The saturation field of the spin-½ Heisenberg double sawtooth chain

Each cell n ∈ ℤ has spins aₙ, bₙ and cₙ of length ½ (ħ = 1), and

H = H₀ − h Sᶻ_total, with H₀ = Σₙ [aₙ·bₙ + aₙ·cₙ + bₙ·aₙ₊₁ + cₙ·aₙ₊₁ + 0.5 aₙ·aₙ₊₁].

Bracket h_sat, the least h at which the polarized state is a ground state.

Upper bounds are rounded up, after adding a tiny safety margin.

The polarized state has ⟨H₀⟩ = 4 × 1/4 + 0.5 × 1/4 = 1.125 per cell. A magnon (one spin lowered by a step) of momentum k costs an eigenvalue of h + T, where the Hermitian matrix T has

T_aa = −2.5 + 0.5 cos k, T_bb = −1, T_cc = −1, T_ab = 0.5 (1 + e^(−ik)), T_ac = 0.5 (1 + e^(−ik)), T_bc = 0.

With u = cos k, det(h + T) = (h − 3)(h − 1)(h + 0.5u − 0.5). The largest root in h is the same at every k (a flat band). Below it a magnon lowers the energy, so h_sat ≥ h₁ = 3.

For each spin let ν = ½ − Sᶻ and β = S⁺. Then, summing the quadratic form over sites, H = const + β†(h + T)β + V, with

V = Σₙ [ν(aₙ)ν(bₙ) + ν(aₙ)ν(cₙ) + ν(bₙ)ν(aₙ₊₁) + ν(cₙ)ν(aₙ₊₁) + 0.5 ν(aₙ)ν(aₙ₊₁)].

At h = 3, with |A|² = A†A, β†(h + T)β = Σₙ [(1/8) |a⁺ₙ + 4b⁺ₙ + a⁺ₙ₊₁|² + (1/8) |a⁺ₙ + 4c⁺ₙ + a⁺ₙ₊₁|²]. Every part is nonnegative at h₁, so h_sat = h₁ exactly.

For comparison, H is the sum of the translates of

K = a₁·b₁ + a₁·c₁ + b₁·a₂ + c₁·a₂ + (1/2) a₁·a₂ − h[(1/2) (aᶻ₁ + aᶻ₂) + bᶻ₁ + cᶻ₁],

whose polarized state lies below all its states with 1, 2, 3 and 4 magnons beyond h ≈ 3.00000, 2.434, 0.900 and 0.000, so h_sat ≤ 3.00001.

With coupling g on aₙ·aₙ₊₁, the cluster c₁…b₃ confirms each h₁ as h_sat to 0.00001:

g | h₁ | reached at
−0.5 | 3 | k = 0
0.25 | 3 | k = 0
0.75 | 3.5 | k = π
1 | 4 | k = π
1.5 | 5 | k = π
2 | 6 | k = π